Density-matrix bounds for performic acid (HOOCHO) as it twists about O1–O2, (8e, 7o)

The model geometry is planar Cs, with these bond lengths in Å: O1–O2 1.40; C–O2 1.32; C–O3 1.20; O1–H1 0.99; C–H2 1.10. Angles: O1–O2–C 113°, O3–C–O2 125°, H2–C–O2 108°, H1–O1–O2 103°. Dihedrals: O1–O2–C–O3 0°, H1–O1–O2–C 0°. From there the two halves turn rigidly about O1–O2, until the dihedral H1–O1–O2–C is θ = 0°, 30°, 60°, 90°, 120°, 150° and 180°. At each point H is the Coulomb Hamiltonian of 8 electrons in the 7 natural orbitals of a singlet CASSCF/cc-pVDZ solution, with 12 inner orbitals kept full. This finite model is defined by its integrals in double precision, and its lower bounds say nothing about the continuum.

Orbitals at 0° (main atomic weights):
1: O2 2pπ
2: σ(C–O3); O3 2p 63%, C 2p 24%
3: π(C–O3); O3 2p 70%, C 2p 25%
4: σ(O1–O2); O2 2p 48%, O1 2p 47%
5: σ*(O1–O2); O1 2p 46%, O2 2p 38%
6: π*(C–O); C 2p 59%, O3 2p 28%
7: σ*(C–O3); C 2p 26%, C 2s 26%, O3 2p 23%, non-valence 10%

E(θ) is H's lowest singlet eigenvalue, in millihartree (mEh) from −263.533 hartree. The correlation energy will mean its depth below the restricted Hartree–Fock solution of H that is reached from Φ, the closed-shell determinant of these orbitals with most weight in that state. How do the lower bounds hold up along this path, and do MP2 or coupled cluster fall below them?

Energy bounds are rounded outwards (lower ones down, upper ones up), and MP2, CCSD and CCSD(T) energies towards E. The bounds' gaps, and the percentages that follow, come from the printed numbers.

⟨H⟩ is linear in the one- and two-electron density matrices (the moments), so its minimum under conditions that every state obeys is a lower bound, here certified in interval arithmetic. The minimizing moments are called the optimum. With annihilators a, occupations n = a†a and their total N, ⟨B†B⟩ ≥ 0 for any linear combination B of monomials aa (D), a†a† (Q) or a†a (G). For aaa (T1) or a†aa (T2), the three-electron terms cancel in ⟨B†B + BB†⟩ ≥ 0. The moments are spin-invariant, and obey the sum rules ⟨X(N − 8)⟩ = ⟨XS_z⟩ = 0 for X = 1 or a†a.

Full CI gives the trial state Ψ, which is numerically exact, so the gaps below are the lower bounds' own slack.
θ | natural occupations | weight of Φ | correlation energy | E ≤
0° | 2.00 1.98 1.95 1.95 0.05 0.05 0.02 | 0.94 | 110 | −110.438
30° | 2.00 1.98 1.95 1.95 0.05 0.05 0.02 | 0.94 | 110 | −109.195
60° | 2.00 1.98 1.95 1.95 0.06 0.05 0.02 | 0.94 | 111 | −108.053
90° | 2.00 1.98 1.95 1.95 0.06 0.06 0.02 | 0.94 | 112 | −107.699
120° | 2.00 1.98 1.95 1.94 0.06 0.06 0.02 | 0.94 | 112 | −107.262
150° | 2.00 1.98 1.95 1.94 0.06 0.06 0.02 | 0.94 | 113 | −106.758
180° | 2.00 1.98 1.95 1.94 0.06 0.06 0.02 | 0.94 | 113 | −106.550

Lower bounds, with each gap as a share of the correlation energy:
θ | DQ | DQG | DQG+T1 | DQG+T1+T2
0° | −385 (250%) | −115.45 (4.6%) | −112.159 (1.6%) | −110.607 (0.15%)
30° | −384 (250%) | −114.11 (4.5%) | −110.903 (1.6%) | −109.360 (0.15%)
60° | −384 (249%) | −112.82 (4.3%) | −109.737 (1.5%) | −108.211 (0.14%)
90° | −385 (248%) | −112.39 (4.2%) | −109.373 (1.5%) | −107.853 (0.14%)
120° | −386 (249%) | −111.96 (4.2%) | −108.943 (1.5%) | −107.416 (0.14%)
150° | −388 (249%) | −111.51 (4.2%) | −108.456 (1.5%) | −106.914 (0.14%)
180° | −389 (250%) | −111.34 (4.2%) | −108.256 (1.5%) | −106.707 (0.14%)
mean seconds | 0.2 | 0.4 | 0.9 | 7.7

Next is the DQG optimum, uncertified. An eigenvalue is the least value of a condition's mean square over B with coefficients of norm 1 (– if above −10⁻⁵).
θ | DQG gap | largest difference from Ψ's occupations | T1 eigenvalue | T2 eigenvalue | gap closed by T1
0° | 5.012 | 0.0061 | −0.0036 | −0.0047 | 66%
30° | 4.915 | 0.0061 | −0.0036 | −0.0046 | 65%
60° | 4.767 | 0.0059 | −0.0035 | −0.0044 | 65%
90° | 4.691 | 0.0055 | −0.0035 | −0.0044 | 64%
120° | 4.698 | 0.0057 | −0.0035 | −0.0044 | 64%
150° | 4.752 | 0.0061 | −0.0035 | −0.0044 | 64%
180° | 4.79 | 0.0062 | −0.0035 | −0.0044 | 64%

At 0°, where the DQG gap is largest in mEh, Ψ has the leading weights |2222000⟩ 0.939, |2220200⟩ 0.025, |2202020⟩ 0.018 (digits are occupations of that point's natural orbitals, in order). The DQG optimum violates T2, for example on orbitals 2 [σ(C–O3)], 3 [π(C–O3)], 6 [π*(C–O)] and 7 [σ*(C–O3)]. Take B₁ = a†₂↓a₇↑a₃↑ and B₂ = a†₇↓a₇↑a₆↑ (braces are anticommutators).
rounded mean of | Ψ | DQG
{B₁†, B₁} = (1−n₂↓)n₃↑n₇↑ + n₂↓(1−n₃↑)(1−n₇↑) = n₂↓ − n₂↓n₃↑ − n₂↓n₇↑ + n₃↑n₇↑ | 0.0223 | 0.0224
{B₂†, B₂} = n₆↑n₇↑(1−n₇↓) + (1−n₆↑)(1−n₇↑)n₇↓ | 0.0032 | 0.0016
{B₁†, B₂} = [n₇↑ + (1−n₇↑)]a†₃↑a†₇↓a₆↑a₂↓ = a†₃↑a†₇↓a₆↑a₂↓ | 0.0078 | 0.0083
In the last column the cross term's size exceeds the Cauchy–Schwarz limit √(0.0224×0.0016) = 0.0060. For B = B₁ − 2B₂, ⟨B†B + BB†⟩ = 0.0224 + 4×0.0016 − 4×0.0083 = −0.0044, against 0.0039 in Ψ. Alone, this 2×2 block gives E ≥ −115.23, closing 4.4% of the gap.

That optimum also violates T1, for example on orbitals 1 [O2 2pπ], 3 [π(C–O3)] and 6 [π*(C–O)]. Take B₁ = a₃↑a₁↓a₁↑ and B₂ = a₆↓a₆↑a₃↑.
rounded mean of | Ψ | DQG
{B₁†, B₁} = n₁↑n₁↓n₃↑ + (1−n₁↑)(1−n₁↓)(1−n₃↑) = 1 − n₁↑ − n₁↓ − n₃↑ + n₁↑n₁↓ + n₁↑n₃↑ + n₁↓n₃↑ | 0.9729 | 0.9707
{B₂†, B₂} = n₃↑n₆↑n₆↓ + (1−n₃↑)(1−n₆↑)(1−n₆↓) | 0.0012 | 0.0012
{B₁†, B₂} = [n₃↑ + (1−n₃↑)]a†₁↑a†₁↓a₆↓a₆↑ = a†₁↑a†₁↓a₆↓a₆↑ | −0.0262 | −0.0489
In the last column the cross term's size exceeds the Cauchy–Schwarz limit √(0.9707×0.0012) = 0.0341. For B = B₁ + 14B₂, ⟨B†B + BB†⟩ = 0.9707 + 196×0.0012 − 28×0.0489 = −0.1633, against 0.4745 in Ψ. Alone, this 2×2 block gives E ≥ −115.37, closing 1.6% of the gap.

At 180°, Ψ has the leading weights |2222000⟩ 0.935, |2220200⟩ 0.026, |2202020⟩ 0.020. The DQG optimum violates T2, for example on orbitals 2 [σ(C–O3)], 3 [π(C–O3)], 6 [π*(C–O)] and 7 [σ*(C–O3)]. Take B₁ = a†₂↓a₇↑a₃↑ and B₂ = a†₇↓a₇↑a₆↑.
rounded mean of | Ψ | DQG
{B₁†, B₁} = (1−n₂↓)n₃↑n₇↑ + n₂↓(1−n₃↑)(1−n₇↑) = n₂↓ − n₂↓n₃↑ − n₂↓n₇↑ + n₃↑n₇↑ | 0.0245 | 0.0248
{B₂†, B₂} = n₆↑n₇↑(1−n₇↓) + (1−n₆↑)(1−n₇↑)n₇↓ | 0.0032 | 0.0016
{B₁†, B₂} = [n₇↑ + (1−n₇↑)]a†₃↑a†₇↓a₆↑a₂↓ = a†₃↑a†₇↓a₆↑a₂↓ | −0.0081 | −0.0086
In the last column the cross term's size exceeds the Cauchy–Schwarz limit √(0.0248×0.0016) = 0.0063. For B = B₁ + 3B₂, ⟨B†B + BB†⟩ = 0.0248 + 9×0.0016 − 6×0.0086 = −0.0124, against 0.0047 in Ψ. Alone, this 2×2 block, the better of two tried, gives E ≥ −111.10, closing 5.0% of the gap.

MP2, CCSD (iterated from the CISD amplitudes) and CCSD(T) are floating-point values for the same H, on the restricted Hartree–Fock solution that Φ relaxes to.
θ | HOMO–LUMO gap (hartree) | MP2 | CCSD | CCSD(T)
0° | 0.85 | −85.1 | −109.67 | −110.18
30° | 0.84 | −83.6 | −108.45 | −108.93
60° | 0.84 | −82.0 | −107.35 | −107.78
90° | 0.83 | −81.4 | −107.01 | −107.43
120° | 0.83 | −80.8 | −106.57 | −106.99
150° | 0.83 | −80.3 | −106.06 | −106.48
180° | 0.83 | −80.1 | −105.84 | −106.27
All the values shown lie above the upper bounds, and so above E.

One point's lower bound and another's upper bound enclose E(180°) − E(0°), which the trial energies put at 3.888.
conditions | at least | at most | width over that
DQG | −111.34 − (−110.438) = −0.902 | −106.550 − (−115.45) = 8.9 | 252%
DQG+T1 | −108.256 − (−110.438) = 2.182 | −106.550 − (−112.159) = 5.609 | 88%
DQG+T1+T2 | −106.707 − (−110.438) = 3.731 | −106.550 − (−110.607) = 4.057 | 8.4%
DQG+T1+T2 proves that 0° is the lowest of these points in this orbital space, whereas DQG+T1 cannot rule out 30°.